Bound states of a network with 13 attractive vertices and four leads

The wires are AB, CF, DG, EH, HL, JM, LM of length 1; CE, FI, GJ of length 2; AD, BC, BI, JK, KL of length 3. Half-infinite leads start at B, C, D and J. A continuous ψ has the energy ∫ψ′² + Σαψ(vertex)², with α = −3/2 at I, K, L and M; α = −1 at A, C, D, G and H; α = −1/2 at B, E, F and J. Count the levels λ = −κ² below the continuum, and bound them.

Bounds on λ and κ are rounded outwards (lower ones down, upper ones up), and for the supersolution κ coth κℓ is rounded down and κ/sinh κℓ up. Percentages and factors come from the printed bounds, and are rounded up.

For given vertex values, named after the vertices, the least energy is approached with ψ linear on the wires and nearly constant on the leads:

A²/3 + 7B²/6 + 5C²/6 + D²/3 + E² + F² + G²/2 + H² − 2I²/3 + 4J²/3 − 5K²/6 + 5L²/6 + M²/2 − 2AB − 2AD/3 − 2BC/3 − 2BI/3 − CE − 2CF − 2DG − 2EH − FI − GJ − 2HL − 2JK/3 − 2JM − 2KL/3 − 2LM
= (1/3)(A − 3B − D)² + (E − C/2 − H)² + (F − C − I/2)² + (1/2)(G − 2D − J)² − 2(D + B/2 + J/2)² − (11/12)(I + 4B/11 + 6C/11)² − (40/33)(B + C/8 − 33J/80)² − (1/8)(C + 4H + J/2)² + 2(H + J/8 − L/2)² − (5/6)(K + 2J/5 + 2L/5)² + (803/480)(J + 124L/803 − 480M/803)² + (3427/8030)(L − 6790M/3427)² − (12153/6854)M².

With six negative squares, there are exactly six negative levels.

Cutting every wire at its midpoint lowers all levels, and forcing ψ = 0 at a vertex's neighbours raises the lowest. Either way, each attractive vertex is left at the centre of a star, whose κ solves one equation.

vertex | cut star | pinned star
A | κ[tanh(κ/2) + tanh(3κ/2)] = 1, κ ≤ 0.816 | unbound: Σ1/ℓ = 4/3 ≥ 1
B | κ[1 + tanh(κ/2) + 2 tanh(3κ/2)] = 1/2, κ ≤ 0.265 | unbound: Σ1/ℓ = 5/3 ≥ 1/2
C | κ[1 + tanh(κ/2) + tanh(κ) + tanh(3κ/2)] = 1, κ ≤ 0.449 | unbound: Σ1/ℓ = 11/6 ≥ 1
D | κ[1 + tanh(κ/2) + tanh(3κ/2)] = 1, κ ≤ 0.524 | unbound: Σ1/ℓ = 4/3 ≥ 1
E, F | κ[tanh(κ/2) + tanh(κ)] = 1/2, κ ≤ 0.602 | unbound: Σ1/ℓ = 3/2 ≥ 1/2
G | κ[tanh(κ/2) + tanh(κ)] = 1, κ ≤ 0.888 | unbound: Σ1/ℓ = 3/2 ≥ 1
H | κ[2 tanh(κ/2)] = 1, κ ≤ 1.044 | unbound: Σ1/ℓ = 2 ≥ 1
I | κ[tanh(κ) + tanh(3κ/2)] = 3/2, κ ≤ 0.93 | κ[coth(2κ) + coth(3κ)] = 3/2, κ ≥ 0.692
J | κ[1 + tanh(κ/2) + tanh(κ) + tanh(3κ/2)] = 1/2, κ ≤ 0.278 | unbound: Σ1/ℓ = 11/6 ≥ 1/2
K | κ[2 tanh(3κ/2)] = 3/2, κ ≤ 0.87 | κ[2 coth(3κ)] = 3/2, κ ≥ 0.731
L | κ[2 tanh(κ/2) + tanh(3κ/2)] = 3/2, κ ≤ 0.884 | unbound: Σ1/ℓ = 7/3 ≥ 3/2
M | κ[2 tanh(κ/2)] = 3/2, κ ≤ 1.307 | unbound: Σ1/ℓ = 2 ≥ 3/2

So −1.71 ≤ λ₁ ≤ −0.534.

For given vertex values, the least energy plus κ²∫ψ² is a quadratic form. Its matrix Q has the diagonal α + κ×(leads) + Σκ coth κℓ and the off-diagonals −κ/sinh κℓ. At κ = 0.89, (κ coth κℓ, κ/sinh κℓ) is (1.251, 0.880) for ℓ = 1; (0.942, 0.309) for ℓ = 2; (0.898, 0.124) for ℓ = 3. Rounded down and applied to (2, 1, 4, 4, 20, 3, 7, 37, 4, 15, 25, 43, 51), Q gives

A: 1.149×2 − 0.880×1 − 0.124×4 = 0.922
B: 3.437×1 − 0.880×2 − 0.124×(4 + 4) = 0.685
C: 2.981×4 − 0.124×1 − 0.309×20 − 0.880×3 = 2.98
D: 2.039×4 − 0.124×2 − 0.880×7 = 1.748
E: 1.693×20 − 0.309×4 − 0.880×37 = 0.064
F: 1.693×3 − 0.880×4 − 0.309×4 = 0.323
G: 1.193×7 − 0.880×4 − 0.309×15 = 0.196
H: 1.502×37 − 0.880×(20 + 43) = 0.134
I: 0.340×4 − 0.124×1 − 0.309×3 = 0.309
J: 3.481×15 − 0.309×7 − 0.124×25 − 0.880×51 = 2.072
K: 0.296×25 − 0.124×(15 + 43) = 0.208
L: 1.900×43 − 0.880×(37 + 51) − 0.124×25 = 1.16
M: 1.002×51 − 0.880×(15 + 43) = 0.062

Such a positive vector with no negative row (a supersolution) makes Q positive semidefinite, so λ₁ ≥ −0.7921. In general Q has one negative pivot for each level below −κ². Take the pivots from A to M.

At κ = 0.882 they are 1.14, 2.73, 2.95, 2.00, 1.65, 1.41, 0.794, 1.02, 0.251, 3.33, 0.277, 1.07, 0.0032, and at 0.881 the negative one is M's −0.0021, so −0.7780 ≤ λ₁ ≤ −0.7761.
At κ = 0.763 they are 0.966, 2.15, 2.56, 1.69, 1.48, 1.19, 0.537, 0.810, 0.0011, 2.83, 0.049, −0.528, 2.85, and at 0.762 the negative ones are I's −0.0010 and M's −0.77, so −0.5822 ≤ λ₂ ≤ −0.5806.
At κ = 0.709 they are 0.892, 1.88, 2.38, 1.55, 1.40, 1.09, 0.413, 0.712, −0.117, 2.58, −0.053, 0.938, 0.013, and at 0.708 the negative ones are I's −0.12, K's −0.054 and M's −0.013, so −0.5027 ≤ λ₃ ≤ −0.5012.
At κ = 0.584 they are 0.731, 1.21, 1.99, 1.19, 1.24, 0.841, 0.072, 0.475, −0.466, 0.423, −0.363, −0.359, 0.492, and at 0.583 the negative ones are I's −0.47, K's −0.40, L's −0.38 and M's −0.055, so −0.3411 ≤ λ₄ ≤ −0.3398.
At κ = 0.37 they are 0.505, −0.055, 2.82, 3.36, 1.01, 0.474, 0.146, −0.576, 0.052, 1.19, −0.643, −136, 0.0071, and at 0.369 the negative ones are B's −0.062, H's −0.62, K's −0.67, L's −261 and M's −0.0017, so −0.13690 ≤ λ₅ ≤ −0.13616.
At κ = 0.245 they are 0.411, −0.836, 1.31, 1.02, 0.873, 0.100, −0.982, −0.633, −0.534, 2.58, −0.754, 3.12, 0.0024, and at 0.244 the negative ones are B's −0.84, G's −1.0, H's −0.65, I's −0.54, K's −0.75 and M's −0.0033, so −0.06003 ≤ λ₆ ≤ −0.05953.

Against those upper bounds, κ² of the deepest cut stars overstates the binding energies by at most a factor of 2.3, 88%, 73%, a factor of 2.4, a factor of 5.8 and a factor of 13, and the supersolution, with κ set just above the numerical ground state's, overstates the first by at most 2.1%.